The mixture A₁₀B₁₀ in a one-dimensional trap, with Gaussian forces

Ten bosons A of mass 1 and ten bosons B of mass 1 move in ℝ, each with p²/2m + ½mx² (ħ = ω = 1). A pair at distance r has V = −0.2 exp(−r²/4) for AA, V = −0.8 exp(−r²/4) for AB and V = −0.2 exp(−r²/4) for BB. E is the ground-state energy.

Bounds, including those on the pairs' levels, are rounded outwards (lower ones down, upper ones up). The gap and percentages come from the printed numbers.

The total mass is 10 + 10 = 20. Post's identity makes H − 1/2 a sum of pair terms ½wp² + ½kr² + V, with k = mm′/20 and w = (m + m′)²/(20mm′). Bazley's projection certifies their levels.
pair | number | k | w | √(wk) | first order | level ≥
AA | 45 | 1/20 | 1/5 | 0.1000 | 0.0500 − 0.1633 | −0.1192
AB | 100 | 1/20 | 1/5 | 0.1000 | 0.0500 − 0.6532 | −0.6583
BB | 45 | 1/20 | 1/5 | 0.1000 | 0.0500 − 0.1633 | −0.1192
So E ≥ 0.5 − 45 × 0.1192 − 100 × 0.6583 − 45 × 0.1192 = −76.0580.

The internal kinetic energy of A₁₀ and B₁₀ can be reshared, since any normalized mix of pᵢ − P/N, pⱼ − P′/N′ and two species' relative momentum is conjugate to r, with P and P′ their total momenta. A share s from N bosons of total mass M gives like pairs w = 4s/M, and n unlike pairs √w = Σ√(s(N − 1)²/Mn) + √((M + M′)²/20MM′n). A gives 0.26 (was 1/2) to AA and 0.74 (was 1/2) to AB; B gives 0.74 (was 1/2) to AB and 0.26 (was 1/2) to BB (0.34 s to optimize).
pair | w, rounded down | √(wk) | first order | level ≥
AA | 0.26 × 2/5 ≥ 0.10400 | 0.07211 | 0.0361 − 0.1715 | −0.1407
AB | [√(0.74 × 81/1000) + √(0.74 × 81/1000) + √(1/500)]² ≥ 0.28555 | 0.11949 | 0.0597 − 0.6330 | −0.6325
BB | 0.26 × 2/5 ≥ 0.10400 | 0.07211 | 0.0361 − 0.1715 | −0.1407
Now E ≥ 0.5 − 45 × 0.1407 − 100 × 0.6325 − 45 × 0.1407 = −75.4130.

From above take exp(−½Σar²), with a = 0.085 for AA, 0.13 for AB and 0.085 for BB. A pair has ⟨r²⟩ = (1/2)R and ⟨exp(−r²/4)⟩ = (1 + R/4)^(−1/2), where R is its resistance in a network of conductances a. Modes within A have stiffness 10 × 0.085 + 10 × 0.13 = 2.15 and within B have stiffness 10 × 0.13 + 10 × 0.085 = 2.15. Energies are rounded up.
pair | R | (1/4)a(1/m + 1/m′) | (1/4)kR | ⟨V⟩ | all such pairs
AA | 2/2.15 ≈ 0.93023 | 0.042500 | 0.011628 | −0.180146 | −5.670810
AB | (9/10)/2.15 + (9/10)/2.15 + 1/13.00 ≈ 0.91413 | 0.065000 | 0.011427 | −0.721766 | −64.533900
BB | 2/2.15 ≈ 0.93023 | 0.042500 | 0.011628 | −0.180146 | −5.670810
With the centre of mass, E ≤ −75.3755.

So −75.4130 ≤ E ≤ −75.3755. The gap 0.0375 is 0.042% of the trial state's Σ|⟨V⟩| = 88.4, and resharing closed 95% of Post's. Gaussians of the unrounded widths overshoot the reshared levels by totals of 0.0059 for AA, 0.0255 for AB and 0.0059 for BB, leaving 0.0002 for the trial state's extra kinetic energy and rounding.

Changing only AB gives:
V for AB | A's share to AB | Post | reshared | upper
0.8 exp(−r²/4) | 0.58 | 30.282 | 30.335 | 47.560
−0.4 exp(−r²/4) | 0.61 | −39.778 | −39.659 | −39.629
−1.6 exp(−r²/4) | 0.84 | −150.498 | −148.570 | −148.533